Quantum Max Cut on a tree with 6 vertices, with weights

On 6 qubits, hᵢⱼ = (1 − SWAPᵢⱼ)/2 projects on a singlet. Bound the top eigenvalue λ of Σ w hᵢⱼ over the 5 edges:
w = 3 on 3–4
w = 2 on 2–3, 4–5, 4–6
w = 1 on 1–2

Bounds are rounded outwards (lower ones down, upper ones up). Percentages come from the printed bounds, and the share of λ that the matching achieves is rounded down.

Any state's score bounds λ from below. A maximum cut, {1,3,5,6} | {2,4}, takes every edge, and scores 10/2 as a product state. Singlets on the matching 1–2, 3–4 leave 1/4 on the other edges, and score 4 + 6/4 = 5.5.

From above, a star of d edges has Σh ≤ (d+1)/2, so the positive parts of 2⟨h⟩ − 1 form a fractional matching. Its dual, yᵢ + yⱼ ≥ w with y = 2 on {4} and 1 on {2,3} (0 elsewhere), gives λ ≤ (10 + 4)/2 = 7.

Squares of Hermitian operators are nonnegative, and expand by h² = h and {hᵢⱼ, hᵢₖ} = (hᵢⱼ + hᵢₖ − hⱼₖ)/2.
  (3 − 2(h₁₂ + h₂₃))² = 9 − 6(h₁₂ + h₂₃) − 2h₁₃, weight 1
  (3 − 2(h₂₃ + h₃₄))² = 9 − 6(h₂₃ + h₃₄) − 2h₂₄, weight 1
  (2 − (h₃₄ + h₄₅ + h₄₆))² = 4 − 2(h₃₄ + h₄₅ + h₄₆) − 0.5(h₃₅ + h₃₆ + h₅₆), weight 6
The weighted sum is ≥ 0, with constant 9 + 9 + 6×4 = 42. Dropping non-edges, each coefficient of −h should reach 6w:
  1–2: 6
  2–3: 2×6 = 12
  3–4: 6 + 6×2 = 18
  4–5, 4–6: 6×2 = 12
So λ ≤ 42/6 = 7.

Diagonalization certifies 6.73310 ≤ λ ≤ 6.73311. Measured from the lower end, the stars are 4.0% off and these squares 4.0%. At level k of a hierarchy, a semidefinite program finds the best sum of squares of degree-k polynomials in Paulis or swaps:
  Pauli level 1 (11 moments): λ ≤ 10.0001, 49% off
  swap level 1 (38 moments): λ ≤ 6.7710, 0.56% off
  Pauli level 2 (38 moments): λ ≤ 6.7380, 0.073% off
  swap level 2 (47 moments, 0.1 s): λ ≤ 6.73311, <0.001% off

Uncertified ⟨h⟩ at swap level 1 (in brackets, the top eigenstate), for one edge of each symmetry class: 0.66 (0.67) on 1–2, 0.77 (0.74) on 2–3, 0.65 (0.65) on 3–4, 0.66 (0.66) on 4–5.

Total spin 3 scores 0. For each lower total spin S, the top eigenvalue, and its bound from swap level 1 with ⟨hS²⟩ = S(S+1)⟨h⟩ imposed:
  S = 2, irrep [5,1], dimension 6 − 1 = 5: x/2 ≈ 5.011, where x⁴ − 18x³ + 96x² − 168x + 72 = 0; bound 5.012
  S = 1, irrep [4,2], dimension 15 − 6 = 9: 6.733; bound 6.769
  S = 0, irrep [3,3], dimension 20 − 15 = 5: x/2 ≈ 6.361, where x³ − 24x² + 168x − 312 = 0; bound 6.362
Only S = 1 has a bound reaching λ.

By the printed squares alone, the matching achieves 5.5/7 ≥ 78.5% of λ.